Rabi-coupled bosons on the diamond lattice at filling 1/2

Each site of the infinite diamond lattice holds any number of bosons a and b, with n = n_a + n_b. A site has 4 neighbours.
H = −Σ_⟨ij⟩ K_ij + Σ u_i, with K_ij = a_i†a_j + b_i†b_j + h.c. and u = 3n_a(n_a − 1) + 3n_b(n_b − 1) − 3n_a n_b − 2(a†b + b†a).
Bound e, the lowest energy per site at mean density ⟨n⟩ = 1/2.

Bounds and percentage ranges are rounded outwards (lower ends down, upper ends up). Gaps and other percentages come from the printed numbers.

Anderson's bound writes H as a sum of overlapping cluster Hamiltonians h, each at least its lowest level. A chemical potential handles the density: replacing u by v = u + 6n shifts e by 3. Each h conserves N = Σ n, so small N can be diagonalized (levels at or near the minimum are rounded down, to certified floors). For the tail of large N, h is bounded by a sum of one-site floors, since ±K_ij ≤ n_i + n_j, and minimizing over the composition, with a†b + b†a ≤ n, gives u ≥ ¾n² − 5n.
A bond has h = −K₁₂ + ¼(v₁ + v₂). On |b, b⟩, |a, b⟩, |a, a⟩, |b², 0⟩, |ab, 0⟩, |a², 0⟩ (symmetrized) it is [3, −½√2, 0, −2, 0, 0; −½√2, 3, −½√2, 0, −2, 0; 0, −½√2, 3, 0, 0, −2; −2, 0, 0, 9/2, −½√2, 0; 0, −2, 0, −½√2, 9/4, −½√2; 0, 0, −2, 0, −½√2, 9/2]. For N = 0…7 the lowest levels are 0, −0.0001, −0.0001, 0.15, 0.425, 0.868, 1.471, 2.245. For whole n the floor is 0.1875n² − 0.75n ≥ 0.6n − 2.4 on each end, so h ≥ 0.6N − 4.8, which is at least 0 from N = 8 on. So e ≥ −3 + 2 × (−0.0001) ≥ −3.001.

Trial states bound e from above. The best Gutzwiller product of one-site states that was found has probabilities P(0), P(1), … ≈ 0.599, 0.314, 0.077, 0.009, 0.001, <0.001, … with |⟨a⟩| = 0.49 and |⟨b⟩| = 0.49. From its unrounded amplitudes, on-site energy −0.9931 and hopping −1.9485 give e ≤ −2.941. Products of clusters of 2 sites, holding 1/4 of the bonds, give −2.943. Those of 3 sites, holding 1/3 of the bonds, give −2.943.

In the table, a cluster's bonds first have equal weights within a class, each with its share of its ends. Then each u, n and bond gets its own weight. The chemical potential is optimized for every entry. Sectors up to the listed N are certified one by one, on symmetric states, which hold the lowest level by Perron–Frobenius. Gaps from the reweighted bounds to −2.943 are relative to T = 1.95, the size of the hopping energy in the cluster product.
clusters | sites | N ≤ | states in the largest sector | e ≥ (equal) | e ≥ (reweighted) | gap | seconds
bonds | 2 | 18 | 670 | −3.001 | −3.001 | 3.0% | 0.3
pairs of adjacent bonds | 3 | 13 | 4368 | −2.995 | −2.994 | 2.6% | 0.4

For the pairs of adjacent bonds, leaving the weights of n or of u unoptimized gives −2.995 or −2.995. With all weights free, also making equivalent sites agree on every P(n) up to n = 4 adds nothing visible. At the reweighted optimum (−2.994) the 3-site cluster has N = 1 and 2 with weights 0.50 and 0.50, and P(n) ≈ 0.558, 0.384, 0.058, <0.001, … on a site of degree 2, against 0.598, 0.315, 0.077, 0.009, 0.001, <0.001, … in the cluster product. Thus −2.994 ≤ e ≤ −2.943, and the Gutzwiller bound is too high by 0.10% to 2.8% of T.

With the hopping scaled by s, using reweighted pairs of adjacent bonds:
s | e ≥ | Gutzwiller e ≤
1/4 | −1.526 | −1.501
1/2 | −2.009 | −1.974
3/4 | −2.499 | −2.456
5/4 | −3.491 | −3.429
3/2 | −3.988 | −3.920
2 | −4.983 | −4.905
As e is concave in s, the true hopping energy at s = 1 is at least (−4.983 + 2.943)/1 = −2.04 and at most (−2.943 + 1.526)/0.75 < −1.889.